Relaxation rate of a birth–death process with stimulated and spontaneous emission

A count n = 0, 1, 2, … rises by one at rate b(n) = 4(n + 1) (stimulated and spontaneous emission) and falls by one at rate d(n) = n(n + 6) (recombination with an excess partner). Bound the generator's gap Δ, with no cut-off on n.

Bounds are rounded outwards (lower ones down, upper ones up). Percentages come from the printed bounds.

For any observable f, the differences f(n+1) − f(n) decay under a tridiagonal matrix whose row n is −d(n), a(n) = b(n) + d(n+1), −b(n+1). Constants drop out, so its lowest level is Δ. A positive trial vector with successive ratios v(n) gives Chen's Barta-type bound Δ ≥ inf κ(n), κ = a(n) − d(n)/v(n−1) − b(n+1)v(n).
With v = 1, κ = 2n + 3, and runs 3, 5, 7, 9, 11, 13, …. Its least value is at n = 0, so Δ ≥ 3.

From π(n+1)/π(n) = b(n)/d(n+1), the equilibrium π runs 0.48, 0.28, 0.14, 0.062, 0.025, 0.0090, 0.0030, …, with median 1. Hardy's inequality gives Δ ≥ 1/(4B), where B is the largest product of a tail's probability and the resistance Σ1/(πb) between it and the median. From the unrounded π, the largest on each side are 1/b(0) = 1/4 for n = 0 and 0.238 × 0.451 for n ≥ 2. So Δ ≥ 1/(4 × 0.25) ≥ 1.00.

To force κ ≥ x, take p(n) = b(n+1)v(n) from the pivots p(n) = a(n) − x − b(n)d(n)/p(n−1):
n | b | d | a | p at x = 5.2, rounded down | at 5.3, up
0 | 4 | 0 | 11 | 5.8 | 5.7
1 | 8 | 7 | 24 | 9.14 | 8.88
2 | 12 | 16 | 39 | 12.7 | 12.1
3 | 16 | 27 | 56 | 16.7 | 15
4 | 20 | 40 | 75 | 21.8 | 16.4
5 | 24 | 55 | 96 | 30.2 | 10.3
6 | 28 | 72 | 119 | – | −82
As p(5) ≥ b(6), continue with v = 1. Then κ(6 + j) − 5.2 ≥ 2j + 9.8 ≥ 0, so Δ ≥ 5.2. The pivot −82 shows that a finite block has a level at or below 5.3, so Δ ≤ 5.3.

The same two tests, with x optimized:
pivots kept | tail v | Δ ≥ | Δ ≤ | width over the best upper bound | seconds
2 | 1 | 3.99 | 7.59 | 69% | 0.02
3 | 1 | 4.67 | 6.28 | 31% | 0.02
5 | 1 | 5.179 | 5.43 | 4.8% | 0.02
7 | 1 | 5.2481 | 5.275 | 0.51% | 0.02
9 | 1 | 5.25387 | 5.2559 | 0.039% | 0.02
10 | 1 | 5.25417 | 5.25467 | 0.0095% | 0.02
12 | 1 | 5.25425 | 5.25428 | <0.001% | 0.02

So 5.25425 ≤ Δ ≤ 5.25428, a width of under 0.001% of the upper bound. Hardy reaches 19% of that bound, and v = 1 reaches 57%. The test function n has ⟨b⟩/Var n ≈ 7.638/1.354, about 1.07 times that bound (uncertified).